Two-photon Rabi model with a Kerr term: can a converged truncation be trusted?

A doublet (σz = ±1, σ₊ = σ₋† = |↑⟩⟨↓|) couples to an untruncated oscillator a. In units of a's quantum,
H = a†a + 10σz + 0.0002a†²a² + 0.45(a² + a†²)(σ₊ + σ₋).
Among the states that H connects to |0,↓⟩ (no quanta), the lowest level seems to settle when a few are kept. Is that plateau the sector's ground energy?

Bounds are rounded outwards (lower ones down, upper ones up). Gaps and percentages come from the printed numbers, and the percentage for the plateau is rounded up.

a²σ₊ annihilates |0,↓⟩, and a†²σ₊ and a†²σ₋ alternately generate |0,↓⟩, |2,↑⟩, |4,↓⟩, |6,↑⟩, |8,↓⟩, …. In this chain d(n) = ⟨n|H|n⟩ and β(n) = ⟨n−1|H|n⟩², counting sites from 0.
|4j,↓⟩: d(2j) = 4j − 10 + 0.0002(4j)(4j−1) = 0.0032j² + 3.9992j − 10, β(2j) = 0.2025(4j)(4j−1).
|4j+2,↑⟩: d(2j+1) = (4j+2) + 10 + 0.0002(4j+2)(4j+1) = 0.0032j² + 4.0024j + 12.0004, β(2j+1) = 0.2025(4j+2)(4j+1).
Thus d = −10, 12.0004, −5.9976, 16.006, −1.9888, 20.018, 2.0264, 24.0364, … and β = 0, 0.405, 2.43, 6.075, 11.34, 18.225, 26.73, 36.855, ….

Cut after sites 1, 2, 3, 4, 6 and 8, the chain gives the upper bounds −10.01839337, −10.01891194, −10.01894485, −10.01894687, −10.01894706 and −10.01894706.

Further along, a flat wave of alternating sign has about this energy:
n | (d(n) + d(n+1))/2 | β(n+1) | β(n+2) | mean d minus both √β
2 | 5.0042 | 6.075 | 11.34 | −0.828
4 | 9.0146 | 18.225 | 26.73 | −0.425
10 | 21.0842 | 93.555 | 111.78 | 0.839
20 | 41.3282 | 348.705 | 383.13 | 3.08
40 | 82.2962 | 1345.005 | 1411.83 | 8.05
100 | 209.0402 | 8221.905 | 8385.93 | 26.8
200 | 433.0802 | 32643.405 | 32969.43 | 70.8
400 | 929.1602 | 130086.405 | 130736.43 | 207

For any weight q > 0, a link can lower the energy by at most qψ(n)² + (β/q)ψ(n−1)², by a completed square. So H ≥ diag R, with R(n) = d(n) − q(n) − β(n+1)/q(n+1) and q(0) = 0. The weights q(2j) = 0.6(4j) and q(2j+1) = 0.75(4j+2) give
R(2j) = 0.0032j² + 3.9992j − 10 − 0.6(4j) − 0.27(4j+1) = 0.0032j² + 0.5192j − 10.27,
R(2j+1) = 0.0032j² + 4.0024j + 12.0004 − 0.75(4j+2) − 0.3375(4j+3) = 0.0032j² − 0.3476j + 9.4879.
So the lowest energy is E ≥ R(0) = −10.27.

Now keep up to 6 sites exact. For the tail, q(2j) = 0.625(4j) and q(2j+1) = 0.75(4j+2) give
R(2j) = 0.0032j² + 3.9992j − 10 − 0.625(4j) − 0.27(4j+1) = 0.0032j² + 0.4192j − 10.27,
R(2j+1) = 0.0032j² + 4.0024j + 12.0004 − 0.75(4j+2) − 0.324(4j+3) = 0.0032j² − 0.2936j + 9.5284.
Beyond site 5, R(n) ≥ R(6) = −8.9836 ≥ x = −10.01896, so there the pivots of H − x, eliminated inwards by p(n) = d(n) − x − β(n+1)/p(n+1), are at least q(n). From q(6) = 7.5, rounding down:
p(5): 30.03696 − 26.73/7.5 → 26.47296
p(4): 8.03016 − 18.225/26.47296 → 7.34172
p(3): 26.02496 − 11.34/7.34172 → 24.48036
p(2): 4.02136 − 6.075/24.48036 → 3.7732
p(1): 22.01936 − 2.43/3.7732 → 21.37534
p(0): 0.01896 − 0.405/21.37534 → 0.00001
All are positive, so E ≥ −10.01896. Each row below is a separate certificate, whose pivots keep more digits than the worked ones. With S = d(0) − E ≈ 0.0189:
last site kept | lower (pivots) | upper (chain cut there) | gap/S | time
1 | −10.01925 | −10.01839 | 0.046 | 3 ms
2 | −10.01919 | −10.01891 | 0.015 | 3 ms
3 | −10.0189483 | −10.0189448 | 1.9e-4 | 4 ms
4 | −10.01894783 | −10.01894687 | 5.1e-5 | 4 ms
5 | −10.018947077 | −10.018947050 | 1.4e-6 | 3 ms

So the plateau is the lowest level, to within 0.00009% of S. The last trial state peaks on site 0, |0,↓⟩, with ⟨a†a⟩ ≈ 0.00239 and ⟨σz⟩ ≈ −0.998 (uncertified). The first bound is short by 1328% of S.